Barta bounds for the 7iφ level of NaLi¹³⁺ at R = 2

An electron in ℝ³ has H = −½Δ − 11/r_A − 3/r_B in atomic units, with A and B fixed 2 apart. With ξ = (r_A+r_B)/2 and η = (r_B−r_A)/2, 7iφ is ρ³e^(3iφ)f(ξ)g(η), in cylindrical ρ and φ, where f has no node and g has 3 nodes. We enclose its energy E without any integral.

Bounds are rounded outwards (lower ones down, upper ones up). Gaps come from the printed bounds.

For E = −(1/2)p², 2r_Ar_B(H−E) acts on fg as the sum of
X = −(ξ²−1)∂² − 8ξ∂ + p²(ξ²−1) − 28ξ and Y = −(1−η²)∂² + 8η∂ + p²(1−η²) − 16η.
X's lowest eigenvalue α and Y's fourth β grow with p and cancel at 7iφ, so α + β ≥ 0 at some p proves E ≥ −(1/2)p². Barta's inequality, applied between the nodes, keeps them within the ranges of Xf/f and Yg/g for trial functions with the right numbers of nodes. These ratios have poles unless Xf and Yg vanish at the nodes.

From below, take p = 2.3, t = (ξ−1)/(ξ+1) in [0,1), and f = (ξ+1)^(2.09) e^(−2.3ξ). Then Xf/f has the term (4.6×6.09 − 28)ξ ≥ 0.014, and the rest is −17.974 − 10.638t, which runs from −17.974 at t = 0 to −28.612 at 1. Adding the ξ term's 0.014, α ≥ −28.60.
Put g = (η+0.37)(η−0.19)(η−0.65)exp(∫v dη) with v ≈ 1.124 + 0.250η + 0.145η², which makes Yg vanish at −0.37, 0.19 and 0.65. Then Yg/g = 5.29 − 16η − 5.29η² − (1−η²)(1.513 + 0.853η + 0.390η² + 0.073η³ + 0.021η⁴) + 8η(1.124 + 0.250η + 0.145η²) − (−29.785 − 6.279η − 1.636η² − 0.873η³), the last bracket coming from differentiating the factor (η+0.37)(η−0.19)(η−0.65). That is
33.562 − 1.583η − 0.530η² + 2.817η³ + 0.368η⁴ + 0.073η⁵ + 0.021η⁶,
whose turning and end values are 32.114 at η = −1, 33.939 at −0.38, 33.013 at 0.48 and 34.728 at 1. So β ≥ 32.11, α + β ≥ 3.51, and E ≥ −(1/2)(2.3)² ≥ −2.65. Here and below, coefficients are shown rounded, but each step and value uses the exact ones.

From above, take p = 1.5, and f = (ξ+1)^(5.33) e^(−1.5ξ). Then Xf/f has the term (3×9.33 − 28)ξ ≤ −0.01, and the rest is −37.31 − 44.399t, which runs from −37.310 at t = 0 to −81.709 at 1. Adding the ξ term's −0.01, α ≤ −37.32.
Put g = (η+0.37)(η−0.19)(η−0.64)exp(∫v dη) with v ≈ 1.205 + 0.200η − 0.513η², which makes Yg vanish at −0.37, 0.19 and 0.64. Then Yg/g = 2.25 − 16η − 2.25η² − (1−η²)(1.653 − 0.542η − 1.196η² − 0.205η³ + 0.263η⁴) + 8η(1.205 + 0.200η − 0.513η²) − (−30.388 − 9.895η − 0.731η² + 3.075η³)
= 30.984 + 4.080η + 2.933η² − 7.512η³ − 1.458η⁴ − 0.205η⁵ + 0.263η⁶,
whose turning and end values are 36.360 at η = −1, 30.211 at −0.32, 32.734 at 0.53 and 29.084 at 1. So β ≤ 36.36, α + β ≤ −0.96, and E ≤ −(1/2)(1.5)² ≤ −1.12.

At p = 2.3, β's floor 32.11 becomes 28.76 with the node −0.37 at −0.42, 9.12 with the node −0.37 at −0.32, 6.10 with the node 0.19 at 0.14, 19.99 with the node 0.19 at 0.24, 3.69 with the node 0.65 at 0.6 and 13.35 with the node 0.65 at 0.7. Without (ξ+1)^(2.09), Xf/f would fall like −9.6ξ and give no bound.

Tuning p, the nodes and the polynomials in the two exponents, of the listed degrees in t and η, gives these bounds on E. It starts from a fit to the finite-difference results below. The slack is how far the floors lie under α and β at the true p.
degrees | lower | upper | gap/(−E) | slack under α, β | time
0, 3 | −2.39 | −1.40 | 49% | 9, 0.004 | 80 ms
0, 4 | −2.39 | −1.40 | 49% | 9, 0.0002 | 0.1 s
1, 5 | −2.03 | −1.85 | 8.9% | 0.1, 3×10⁻⁵ | 90 ms
1, 6 | −2.03 | −1.85 | 8.9% | 0.1, 2×10⁻⁶ | 0.1 s
2, 7 | −2.0199 | −2.0153 | 0.23% | 0.03, <10⁻⁶ | 0.1 s
3, 9 | −2.01854 | −2.01756 | 0.049% | 0.001, <10⁻⁶ | 0.1 s
4, 11 | −2.018497 | −2.018439 | 0.0029% | 0.0005, <10⁻⁶ | 0.2 s

Finite differences, uncertified, give E ≈ −2.01848 and α = −β ≈ −32.74, with g vanishing at η ≈ −0.368, 0.189 and 0.646.